Two-electron density-matrix bounds for singlet PbC at 2.7 Å, (8e, 8o)

The bond is stretched from 2.21 to 2.7 Å. H is the Coulomb Hamiltonian of 8 electrons in the 8 natural orbitals of a ¹A₁ CASSCF/def2-SVP (core potential on Pb) solution, with 10 inner orbitals (5 a₁, 1 a₂, 2 b₁, 2 b₂) kept full. This finite model is defined by its integrals in double precision, and its lower bounds say nothing about the continuum.

Orbitals (C2v labels; main atomic weights):
1 (a₁): Pb 6sσ
2 (a₁): C 2sσ
3 (a₁): σ; C 2p 59%, Pb 6p 38%
4 (b₂): π; C 2p 50%, Pb 6p 49%
5 (b₂): π*; Pb 6p 50%, C 2p 50%
6 (a₁): σ*; Pb 6p 54%, C 2p 39%
7 (b₁): C 2pπ
8 (b₁): Pb 6pπ

The determinant Φ with occupations |22220000⟩ lies at −229.3771 hartree. E is H's lowest singlet eigenvalue, in millihartree (mEh) from there, and −E will be called the correlation energy. How closely does each positivity condition bound E, and what does it forbid?

Energy bounds are rounded outwards (lower ones down, upper ones up). The gaps and percentages that follow come from the printed numbers, and are rounded down where marked ≥.

⟨H⟩ is linear in the one- and two-electron density matrices (the moments), so its minimum under conditions that every state obeys is a lower bound, here certified in interval arithmetic. The minimizing moments are called the optimum. With annihilators a, occupations n = a†a and their total N, ⟨B†B⟩ ≥ 0 for any linear combination B of monomials aa (D), a†a† (Q) or a†a (G). For aaa (T1) or a†aa (T2), the three-electron terms cancel in ⟨B†B + BB†⟩ ≥ 0. The moments are spin-invariant, and obey the sum rules ⟨X(N − 8)⟩ = ⟨XS_z⟩ = 0 for X = 1 or a†a. So the 8 electrons form 10 singlet and 18 triplet pairs, as do the 8 holes. The 352 distinct moments fill blocks of these sizes.
operators | A₁ | A₂ | B₁ | B₂
D, Q, spin 0 | 16 | 4 | 8 | 8
D, Q, spin 1 | 8 | 4 | 8 | 8
G, spin 0 | 24 | 8 | 16 | 16
G, spin 1 | 24 | 8 | 16 | 16
T1, spin 1/2 | 52 | 32 | 42 | 42
T1, spin 3/2 | 12 | 16 | 14 | 14
T2, spin 1/2 | 160 | 96 | 128 | 128
T2, spin 3/2 | 64 | 48 | 56 | 56

H couples Φ by V = 130 mEh to a function with occupations |22202000⟩ that lies Δ = 152 above it, so those two alone reach about Δ/2 − √(V² + Δ²/4) = −75. Full CI (492 ¹A₁ functions) gives a state Ψ with the leading weights |22220000⟩ 0.726, |22202000⟩ 0.138, |22111100⟩ 0.039, |22020200⟩ 0.028, |22002200⟩ 0.018, |20220020⟩ 0.013 and occupations 1.975, 1.946, 1.843, 1.628, 0.375, 0.147, 0.060, 0.027. Ψ proves E ≤ −155.488 and is numerically exact, so a lower bound's gap to that is its own slack. Among cheaper upper bounds, CISD (49 functions) gives −132, CISDT (153 functions) gives −133 and CISDTQ (339 functions) gives −154.22.

In the ladder, Pauli caps each spin orbital at one electron. An eigenvalue is the least value of a condition's mean square over B with coefficients of norm 1, and the last column has those below −10⁻⁵ of the next two conditions, at each optimum.
conditions | E ≥ | gap | gap over −E | seconds | eigenvalues
D | −4419 | 4263.512 | 2742% | 0.04 | Q −2.9, G −12
D+Pauli | −3214 | 3058.512 | 1967% | 0.04 | Q −1.0, G −6.0
DQ | −2311 | 2155.512 | 1386% | 0.05 | G −3.0, T1 −0.50
DG | −213.5 | 58.012 | 37% | 0.08 | Q −0.13, T1 −0.13
DQG | −174.75 | 19.262 | 12% | 0.1 | T1 −0.029, T2 −0.038
DQG+T1 | −166.05 | 10.562 | 6.8% | 0.3 | T2 −0.020
DQG+T2 | −157.402 | 1.914 | 1.2% | 1.3 | T1 −0.00025
DQG+T1+T2 | −157.390 | 1.902 | 1.2% | 1.5 | –

D alone lets orbital 2 [C 2sσ] hold 3.89 electrons, and Pauli closes 28% of the D gap.

The D+Pauli optimum violates Q, for example on orbitals 2 [C 2sσ] and 7 [C 2pπ]. For B = a†₂↑a†₇↑, B†B = (1−n₂↑)(1−n₇↑) = 1 − n₂↑ − n₇↑ + n₂↑n₇↑ has the mean 0.005 in Ψ, but −0.867 in that optimum. In all, Q closes 30% of the D+Pauli gap. Imposing this inequality alone gives E ≥ −3075, or 15% of the gain from Q. All of Q on these 2 orbitals gives E ≥ −3005, or 23% of that gain.

The DQ optimum violates G, for example on orbitals 7 [C 2pπ] and 8 [Pb 6pπ]. For B = a†₇↑a₈↓, B†B = (1−n₇↑)n₈↓ = n₈↓ − n₇↑n₈↓ has the mean 0.013 in Ψ, but −1.477 in that optimum. In all, G closes 99.1% of the DQ gap. Imposing this inequality alone gives E ≥ −2255, or 2.6% of the gain from G. All of G on these 2 orbitals gives E ≥ −2228, or 3.9% of that gain.

The DG optimum violates Q, for example on orbitals 3 [σ], 4 [π] and 5 [π*]. Take B₁ = a†₅↑a†₅↓, B₂ = a†₄↑a†₄↓ and B₃ = a†₃↑a†₃↓.
rounded mean of | Ψ | DG
B₁†B₁ = (1−n₅↑)(1−n₅↓) = 1 − n₅↑ − n₅↓ + n₅↑n₅↓ | 0.791 | 0.786
B₂†B₂ = (1−n₄↑)(1−n₄↓) = 1 − n₄↑ − n₄↓ + n₄↑n₄↓ | 0.165 | 0.141
B₃†B₃ = (1−n₃↑)(1−n₃↓) = 1 − n₃↑ − n₃↓ + n₃↑n₃↓ | 0.053 | 0.053
B₁†B₂ = a₅↓a₅↑a†₄↑a†₄↓ = a†₄↑a†₄↓a₅↓a₅↑ | −0.356 | −0.313
B₁†B₃ = a₅↓a₅↑a†₃↑a†₃↓ = a†₃↑a†₃↓a₅↓a₅↑ | −0.021 | −0.029
B₂†B₃ = a₄↓a₄↑a†₃↑a†₃↓ = a†₃↑a†₃↓a₄↓a₄↑ | 0.012 | −0.062
For B = B₁ + 2B₂ + 2B₃, the last column gives ⟨B†B⟩ = 0.786 + 4×0.141 + 4×0.053 − 4×0.313 − 4×0.029 − 8×0.062 = −0.302, against 0.251 in Ψ. In all, Q closes 67% of the DG gap. Imposing this 3×3 block alone gives E ≥ −213.2, or 0.8% of the gain from Q. All of Q on these 3 orbitals gives E ≥ −213.2, or 0.8% of that gain.

The DQG optimum violates T1, for example on orbitals 1 [Pb 6sσ], 4 [π], 5 [π*] and 8 [Pb 6pπ]. Take B₁ = a₈↓a₄↑a₁↑ and B₂ = a₈↑a₅↓a₁↑ (braces are anticommutators).
rounded mean of | Ψ | DQG
{B₁†, B₁} = n₁↑n₄↑n₈↓ + (1−n₁↑)(1−n₄↑)(1−n₈↓) = 1 − n₁↑ − n₄↑ − n₈↓ + n₁↑n₄↑ + n₁↑n₈↓ + n₄↑n₈↓ | 0.002 | 0.015
{B₂†, B₂} = n₁↑n₅↓n₈↑ + (1−n₁↑)(1−n₅↓)(1−n₈↑) | 0.001 | 0.006
{B₁†, B₂} = [n₁↑ + (1−n₁↑)]a†₄↑a†₈↓a₈↑a₅↓ = a†₄↑a†₈↓a₈↑a₅↓ | 0.000 | 0.018
In the last column the cross term's size exceeds the Cauchy–Schwarz limit √(0.015×0.006) = 0.009. For B = B₁ − B₂, ⟨B†B + BB†⟩ = 0.015 + 0.006 − 2×0.018 = −0.015, against 0.003 in Ψ. In all, T1 closes 45% of the DQG gap. Imposing this 2×2 block alone gives E ≥ −174.33, or 4.8% of the gain from T1. All of T1 on these 4 orbitals gives E ≥ −173.90, or 9.8% of that gain.

The DQG optimum violates T2, for example on orbitals 4 [π], 5 [π*] and 8 [Pb 6pπ]. Take B₁ = a†₈↓a₈↑a₄↑ and B₂ = a†₈↓a₈↑a₅↑.
rounded mean of | Ψ | DQG
{B₁†, B₁} = n₄↑n₈↑(1−n₈↓) + (1−n₄↑)(1−n₈↑)n₈↓ = n₈↓ + n₄↑n₈↑ − n₄↑n₈↓ − n₈↑n₈↓ | 0.000 | 0.010
{B₂†, B₂} = n₅↑n₈↑(1−n₈↓) + (1−n₅↑)(1−n₈↑)n₈↓ | 0.000 | 0.005
{B₁†, B₂} = [n₈↑(1−n₈↓) − (1−n₈↑)n₈↓]a†₄↑a₅↑ = (n₈↑ − n₈↓)a†₄↑a₅↑ | 0.000 | 0.018
In the last column the cross term's size exceeds the Cauchy–Schwarz limit √(0.010×0.005) = 0.007. For B = B₁ − B₂, ⟨B†B + BB†⟩ = 0.010 + 0.005 − 2×0.018 = −0.021, against 0.000 in Ψ. In all, T2 closes 90% of the DQG gap. Imposing this 2×2 block alone gives E ≥ −174.57, or 1.0% of the gain from T2. All of T2 on these 3 orbitals gives E ≥ −174.33, or 2.4% of that gain.

The DQG+T1 optimum violates T2, for example on orbitals 3 [σ], 4 [π], 5 [π*] and 6 [σ*]. Take B₁ = a†₆↓a₄↑a₃↑ and B₂ = a†₆↓a₆↑a₅↑.
rounded mean of | Ψ | DQG+T1
{B₁†, B₁} = n₃↑n₄↑(1−n₆↓) + (1−n₃↑)(1−n₄↑)n₆↓ = n₆↓ + n₃↑n₄↑ − n₃↑n₆↓ − n₄↑n₆↓ | 0.772 | 0.733
{B₂†, B₂} = n₅↑n₆↑(1−n₆↓) + (1−n₅↑)(1−n₆↑)n₆↓ | 0.002 | −0.002
{B₁†, B₂} = [(1−n₆↓) + n₆↓]a†₃↑a†₄↑a₆↑a₅↑ = a†₃↑a†₄↑a₆↑a₅↑ | 0.030 | 0.057
The last column's −0.002 for B₂ is already impossible, and the cross term makes it worse. For B = B₁ − 8B₂, ⟨B†B + BB†⟩ = 0.733 − 64×0.002 − 16×0.057 = −0.307, against 0.420 in Ψ. In all, T2 closes 82% of the DQG+T1 gap. Imposing this 2×2 block alone gives E ≥ −165.74, or 3.6% of the gain from T2. All of T2 on these 4 orbitals gives E ≥ −165.07, or 11% of that gain.

The optima's moments, here and above, are uncertified. In this selection, n with no arrow counts both spins, and S is an orbital's spin.
rounded mean of | Ψ | DQG+T1+T2 | DQG+T1 | DQG | DQ
n₁ | 1.975 | 1.974 | 1.971 | 1.957 | 1.000
n₂ | 1.946 | 1.944 | 1.935 | 1.917 | 1.000
n₃ | 1.843 | 1.829 | 1.777 | 1.789 | 1.000
n₄ | 1.628 | 1.638 | 1.613 | 1.620 | 1.000
n₅ | 0.375 | 0.364 | 0.362 | 0.378 | 1.000
n₆ | 0.147 | 0.154 | 0.150 | 0.153 | 1.000
n₇ | 0.060 | 0.066 | 0.127 | 0.118 | 1.000
n₈ | 0.027 | 0.030 | 0.066 | 0.069 | 1.000
a†₅↑a†₅↓a₄↓a₄↑ | −0.356 | −0.348 | −0.340 | −0.340 | −1.250
a†₆↑a†₆↓a₃↓a₃↑ | −0.200 | −0.202 | −0.196 | −0.196 | −0.948
a†₇↑a†₇↓a₂↓a₂↑ | −0.132 | −0.131 | −0.128 | −0.142 | 0.041
S₅·S₆ | −0.029 | −0.030 | −0.035 | −0.037 | 0.000
S₃·S₄ | −0.027 | −0.030 | −0.038 | −0.038 | 0.000

So −157.390 ≤ E ≤ −155.488. CISD provably holds at least 132/174.75 ≥ 75.5% of the correlation energy by DQG, and 132/157.390 ≥ 83.8% by DQG+T1+T2.